Ising model on the stuffed kagome lattice, with J₁, J₁′, J₂′, J₃ and h

The infinite stuffed kagome lattice consists of the integer points (x, y), of type A where x and y are both even and B elsewhere, with metric R² = x² + xy + y². Each site has a spin σ = ±1, and H = Σ J σᵢσⱼ − Σ h σᵢ, counting each pair once, with couplings labelled by symmetry class.

class | R² | example | pairs per site
1 | 1 | (0,0) to (1,0), A–B | 3/2
1′ | 1 | (1,0) to (0,1), B–B | 3/2
2′ | 3 | (−1,0) to (0,1), B–B | 3/2
3 | 4 | (0,1) to (2,1), B–B, ends share no class-1 neighbours | 3/2

Bound the ground-state energy per site, E₀, for (J₁, J₁′, J₂′, J₃, h) = (−4, −3, 2, 2, 1), (6, −2, 4, 1, 2), (12, 5, 6, 6, 61), (−8, 2, 5, 2, 7), (20, 16, 8, 19, 137) and (3, 2, 1, 1, 13).

With spatial averages M = ⟨σ⟩ and C = ⟨σᵢσⱼ⟩, the energy per site is E = (3/2)J₁C₁ + (3/2)J₁′C₁′ + (3/2)J₂′C₂′ + (3/2)J₃C₃ − (1/4)hM_A − (3/4)hM_B. An inequality that holds in every state of a small cluster can be averaged over all the cluster's symmetry images. That makes it a linear constraint on these moments in any configuration, periodic or not. Below, a, b, c, … are the values on a cluster's sites, in order, and brackets give the classes of their pairs. Each step adds a constraint that the last optimum violates, and minimizes E again. The steps were picked from a wider search, with the final certificate known.

For (−4, −3, 2, 2, 1), E = −(1/4)M_A − (3/4)M_B − 6C₁ − (9/2)C₁′ + 3C₂′ + 3C₃. Term by term, E ≥ −35/2 at the moments (M_A, M_B, C₁, C₁′, C₂′, C₃) = (1, 1, 1, 1, −1, −1).
On the pair a (0,1), b (2,1) [types BB; in class 3], L₁ = ⟨(1−a)(1−b)⟩ = 1 − 2M_B + C₃ ≥ 0. It was −2 at the last optimum; now linear programming gives E ≥ −67/4 at (1, 0, 1, 1, −1, −1).
On (0,0), (1,0) [types AB; in class 1], L₂ = ⟨(1−a)(1+b)⟩ = 1 − M_A + M_B − C₁ ≥ 0. It was −1; now E ≥ −33/2 at (0, 0, 1, 1, −1, −1).
On the triangle a (−1,0), b (0,0), c (0,1) [types BAB; ab, bc in class 1; ac in 2′], ⟨(a−b+c)²⟩ = 3 − 4C₁ + 2C₂′ ≥ 1, as the sum is odd, so L₃ = 1 − 2C₁ + C₂′ ≥ 0. It was −2; now E ≥ −43/4 at (1, 0, 0, 1, −1, −1).
On (0,1), (1,1), (2,1) [types BBB; ab, bc in 1′; ac in 3], (a−b+c)² ≥ 1 gives L₄ = 1 − 2C₁′ + C₃ ≥ 0. It was −2; now E ≥ −25/4 at (1, 0, 0, 0, −1, −1).
On (1,0), (0,1), (2,1) [types BBB; ab in 1′; ac in 2′; bc in 3], (a+b+c)² ≥ 1 gives L₅ = 1 + C₁′ + C₂′ + C₃ ≥ 0. It was −1; now E ≥ −49/8 at (1/2, 0, 1/2, 0, 0, −1).
The certificate is E + 49/8 = (1/2)L₁ + (1/4)L₂ + (23/8)L₃ + (37/16)L₄ + (1/8)L₅ + (1/16)(1 + C₃), in which no term is negative. From above, a search of periodic cells suggests σ = −1 only at (0,0), (1,0), (3,0), (0,1), (3,1), (0,3), (1,3), with periods (4,0), (0,4) (16-site 2×2 cell). Per cell 6 of 24, 12 of 24, 12 of 24 and 24 of 24 pairs are antiparallel, which matches the optimum, so E₀ = −49/8.
Relative to the ordering energy (a uniformly random configuration’s energy minus this one’s), 49/8, the gap went 186%, 173%, 169%, 76%, 2.0%, 0, and dropping one constraint reopens it to 14% (L₁), 2.0% (L₂), 93% (L₃), 76% (L₄) or 2.0% (L₅). For general couplings the multipliers are h/2 on L₁, h/4 on L₂, (−6J₁ − h)/8 on L₃, (6J₁ − 12J₁′ + 12J₂′ + h)/16 on L₄, (6J₁ + 12J₂′ + h)/8 on L₅ and (12J₁′ + 24J₃ − 18J₁ − 36J₂′ − 11h)/16 on (1 + C₃). Varying h alone, the proof holds for 0 ≤ h ≤ 12/11.

For (6, −2, 4, 1, 2), E = −(1/2)M_A − (3/2)M_B + 9C₁ − 3C₁′ + 6C₂′ + (3/2)C₃. With L₁ to L₅, E ≥ −37/2 at (1, 1, −1, 1, −1, 1).
On the sites of L₂, L₆ = ⟨(1−a)(1−b)⟩ = 1 − M_A − M_B + C₁ ≥ 0. It was −2; now E ≥ −35/2 at (−1, 1, −1, 1, −1, 1).
On the sites of L₃, (a+b+c)² ≥ 1 gives L₇ = 1 + 2C₁ + C₂′ ≥ 0. It was −2; now E ≥ −9 at (0, 1, 0, 1, −1, 1).
On (−1,0), (0,1) [types BB; in class 2′], L₈ = ⟨(1−a)(1−b)⟩ = 1 − 2M_B + C₂′ ≥ 0. It was −2; now E ≥ −8 at (1, 0, 0, 1, −1, 1).
On (1,−1), (−1,0), (0,1) [types BBB; all pairs in class 2′], (a+b+c)² ≥ 1 gives L₉ = 1 + 3C₂′ ≥ 0. It was −2; now E ≥ −43/6 at (1/3, 1/3, −1/3, 1, −1/3, 1).
On the centred triangle a (1,−1), b (−1,0), c (0,0), d (0,1) [types BBAB; ac, bc, cd in 1; ab, ad, bd in 2′], ⟨(a+b+c+d−1)²⟩ = 5 − 2M_A − 6M_B + 6C₁ + 6C₂′ ≥ 1, so L₁₀ = 2 − M_A − 3M_B + 3C₁ + 3C₂′ ≥ 0. It was −4/3; now E ≥ −13/2 at (1, −1/3, −1/3, 1, −1/3, 1).
The certificate is E + 13/2 = (3/2)L₄ + (15/4)L₇ + (1/4)L₉ + (1/2)L₁₀. Take σ = −1 only at (0,0), (1,2), (0,3), (1,3), with periods (2,0), (−2,4) (8-site cell). Per cell 8 of 12, 4 of 12, 8 of 12 and 8 of 12 pairs are antiparallel, and the moments are (0, 0, −1/3, 1/3, −1/3, −1/3), so E₀ = −13/2.
Relative to the ordering energy, 13/2, the gap went 185%, 169%, 38%, 23%, 10%, 0, and dropping one constraint reopens it to 46% (L₄), 77% (L₇), 7.7% (L₉) or 10% (L₁₀). The simpler choice of σ = −1 on type A and σ = +1 on type B has moments (−1, 1, −1, 1, 1, 1), so the certificate's nonzero term is L₉ = 4, and it lies (1/4)·4 = 1 above the lower bound.

For (12, 5, 6, 6, 61), E = −(61/4)M_A − (183/4)M_B + 18C₁ + (15/2)C₁′ + 9C₂′ + 9C₃. With L₁ to L₁₀, E ≥ −38 at (1/2, 1/2, 0, −1, 0, 0).
On the sites of L₄, (a+b+c)² ≥ 1 gives L₁₁ = 1 + 2C₁′ + C₃ ≥ 0. It was −1, but (−1, 1, −1, −1, 1, 1) still reaches −38.
On (1,0), (0,1) [types BB; in class 1′], L₁₂ = ⟨(1−a)(1−b)⟩ = 1 − 2M_B + C₁′ ≥ 0. It was −2; now E ≥ −33 at (1, 1/3, 1/3, −1/3, −1/3, −1/3).
On the rectangle a (1,0), b (0,1), c (2,1), d (1,2) [types BBBB; ab, cd in 1′; ac, bd in 2′; ad, bc in 3], ⟨(a+b+c+d−1)²⟩ = 5 − 8M_B + 4C₁′ + 4C₂′ + 4C₃ ≥ 1, so L₁₃ = 1 − 2M_B + C₁′ + C₂′ + C₃ ≥ 0. It was −2/3; now E ≥ −61/2 at (1/2, 1/2, 0, 0, 0, 0).
On a (1,0), b (0,1), c (1,1), d (2,1), e (1,2) [types BBBBB; ab, ac, bc, cd, ce, de in 1′; ad, be in 2′; ae, bd in 3], ⟨(a+b+c+d+e−2)²⟩ = 9 − 20M_B + 12C₁′ + 4C₂′ + 4C₃ ≥ 1, so L₁₄ = 2 − 5M_B + 3C₁′ + C₂′ + C₃ ≥ 0. It was −1/2; now E ≥ −206/7 at (5/7, 3/7, 1/7, 1/7, −1/7, −1/7).
The certificate is E + 206/7 = (81/14)L₁ + (111/8)L₆ + (93/56)L₈ + (11/8)L₁₀ + (15/14)L₁₃ + (15/7)L₁₄. Take σ = −1 only at (2,−1), (0,0), (5,0), (−3,1), (4,1), (1,2), (1,3), with periods (6,−2), (2,4) (28-site √7×√7 cell). Per cell 18 of 42, 18 of 42, 24 of 42 and 24 of 42 pairs are antiparallel, which matches the optimum, so E₀ = −206/7.
Relative to the ordering energy, 206/7, the gap went 29%, 29%, 12%, 3.6%, 0, and dropping one constraint reopens it to 10% (L₁), 53% (L₆), 2.2% (L₈), 5.3% (L₁₀), 0.81% (L₁₃) or 3.6% (L₁₄). As M_B = 3/7 − (2/7)L₁ − (2/7)L₈ + (3/7)L₁₃ − (1/7)L₁₄, any configuration within ε of E₀ has 3/7 − (16/93)ε ≤ M_B ≤ 3/7 + (2/5)ε.

For (−8, 2, 5, 2, 7), E = −(7/4)M_A − (21/4)M_B − 12C₁ + 3C₁′ + (15/2)C₂′ + 3C₃. With L₁ to L₁₄, E ≥ −143/14 at (1, 3/7, 3/7, 1/7, −1/7, −1/7).
The certificate is E + 143/14 = (9/14)L₁ + (12/7)L₂ + (36/7)L₃ + (57/28)L₁₃ + (9/28)L₁₄ + (1/28)(1 − M_A). Take σ = −1 only at (1,0), (3,0), (0,1), (3,1), (0,3), (1,3), with periods (6,−2), (2,4) (28-site √7×√7 cell). Per cell 12 of 42, 18 of 42, 24 of 42 and 24 of 42 pairs are antiparallel, which matches the optimum, so E₀ = −143/14.
Relative to the ordering energy, 143/14, dropping one constraint reopens the gap to 4.0% (L₁), 6.7% (L₂), 65% (L₃), 7.3% (L₁₃) or 2.0% (L₁₄). For general couplings the multipliers are (9J₃ + 3h − 6J₁ − 9J₁′ − 12J₂′)/14 on L₁, (18J₁′ + 24J₃ − 9J₁ − 18J₂′ − 6h)/14 on L₂, (9J₂′ + 3h − 6J₁ − 9J₁′ − 12J₃)/14 on L₃, (18J₁ + 6J₁′ + 36J₂′ + 36J₃ − 9h)/28 on L₁₃, (12J₁′ + 3h − 6J₁ − 12J₂′ − 12J₃)/28 on L₁₄ and (18J₁ − 36J₁′ + 36J₂′ − 48J₃ + 19h)/28 on (1 − M_A). Varying h alone, the proof holds for 132/19 ≤ h ≤ 11.

For (20, 16, 8, 19, 137), E = −(137/4)M_A − (411/4)M_B + 30C₁ + 24C₁′ + 12C₂′ + (57/2)C₃. With L₁ to L₁₄, E ≥ −683/10 at (1, 1/5, 1/5, −1/5, 1/5, −3/5).
On a (1,−2), b (0,−1), c (2,−1), d (−1,0), e (1,0), f (−2,1), g (0,1), k (−1,2) [types BBBBBBBB], add these lines, whose means follow the arrows:
  −2(a + b + c + d + e + f + g + k) → −16M_B
  ab + bd + ce + df + eg + gk → 6C₁′
  ac + fk → 2C₂′
  ad + ae + bc + bf + cg + dk + ek + fg → 8C₃
Over 2⁸ states the least sum is −8, so L₁₅ = 4 − 8M_B + 3C₁′ + C₂′ + 4C₃ ≥ 0. It was −2/5; now E ≥ −68 at (1, 1/3, 1/3, 0, 0, −1/3).
The certificate is E + 68 = (57/4)L₁ + 30L₆ + 6L₁₃ + (21/4)L₁₄ + (3/4)L₁₅ + (17/4)(1 − M_A). Take σ = −1 only at (1,0), (3,0), (1,1), (3,3), with periods (4,0), (0,4) (16-site 2×2 cell). Per cell 8 of 24, 12 of 24, 12 of 24 and 16 of 24 pairs are antiparallel, which matches the optimum, so E₀ = −68.
Relative to the ordering energy, 68, the gap went 0.44%, 0, and dropping one constraint reopens it to 4.1% (L₁), 53% (L₆), 2.0% (L₁₃), 3.9% (L₁₄) or 0.44% (L₁₅). As C₁ = 1/3 − L₁ + L₆ − (1/3)L₁₄ + (1/3)L₁₅ − (1 − M_A), any configuration within ε of E₀ has 1/3 − (4/17)ε ≤ C₁ ≤ 1/3 + (4/9)ε.

For (3, 2, 1, 1, 13), E = −(13/4)M_A − (39/4)M_B + (9/2)C₁ + 3C₁′ + (3/2)C₂′ + (3/2)C₃. With L₁ to L₁₅, E ≥ −107/16 at (−1/4, 1/2, −3/4, 0, 1/2, 0).
On a (1,−1), b (0,0), c (2,0), d (0,1) [types BAAB; ab, bd in 1; ac, cd in a further class 2, with R² = 3; ad in 2′; bc in a further class 3′, with R² = 4], ⟨(a+b−c+d−1)²⟩ = 5 − 4M_B + 4C₁ + 2C₂′ − 4C₂ − 2C₃′ ≥ 1, so 2 − 2M_B + 2C₁ + C₂′ − 2C₂ − C₃′ ≥ 0. On a (0,0), b (1,0), c (−1,1), d (0,1), e (1,1) [types ABBBB; ab, ac, ad in 1; bd, be, cd, de in 1′; ae in 2; bc in 2′; ce in 3], ⟨(a+b+c+d+e−2)²⟩ = 9 − 4M_A − 16M_B + 6C₁ + 8C₁′ + 2C₂′ + 2C₃ + 2C₂ ≥ 1, so 4 − 2M_A − 8M_B + 3C₁ + 4C₁′ + C₂′ + C₃ + C₂ ≥ 0. On a (0,0), b (1,0), c (2,0), d (0,1), e (0,2) [types ABABA; ab, ad, bc, de in 1; bd in 1′; be, cd in 2; ac, ae, ce in 3′], ⟨(a+b+c+d+e−2)²⟩ = 9 − 12M_A − 8M_B + 8C₁ + 2C₁′ + 4C₂ + 6C₃′ ≥ 1, so 4 − 6M_A − 4M_B + 4C₁ + C₁′ + 2C₂ + 3C₃′ ≥ 0. Adding these three with weights 3, 4 and 1 cancels C₂ and C₃′ and leaves L₁₆ = 26 − 14M_A − 42M_B + 22C₁ + 17C₁′ + 7C₂′ + 4C₃ ≥ 0. It was −9/2; now E ≥ −49/8 at (1/2, 1/3, −1/6, 0, 0, −1/3).
The certificate is E + 49/8 = (75/112)L₁ + (9/7)L₆ + (5/56)L₁₀ + (9/112)L₁₃ + (3/14)L₁₄ + (15/112)L₁₆. Take σ = −1 only at (0,0), (1,1), (1,2), (3,2), (3,3), with periods (4,0), (0,4) (16-site 2×2 cell). Per cell 14 of 24, 12 of 24, 12 of 24 and 16 of 24 pairs are antiparallel, which matches the optimum, so E₀ = −49/8.
Relative to the ordering energy, 49/8, the gap went 9.2%, 0, and dropping one constraint reopens it to 3.6% (L₁), 7.6% (L₆), 0.73% (L₁₀), 1.0% (L₁₄) or 9.2% (L₁₆). Dropping just L₁₃ costs nothing. The simpler choice of σ = −1 only where 2x + y ≡ 0 mod 4 (8-site cell) has moments (0, 2/3, −1/3, 1/3, 1/3, 1/3), so the certificate's nonzero terms are L₁₃ = 2/3 and L₁₄ = 1/3, and it lies (9/112)·(2/3) + (3/14)·(1/3) = 1/8 above the lower bound.

The searches whose results were kept took 0.8 s.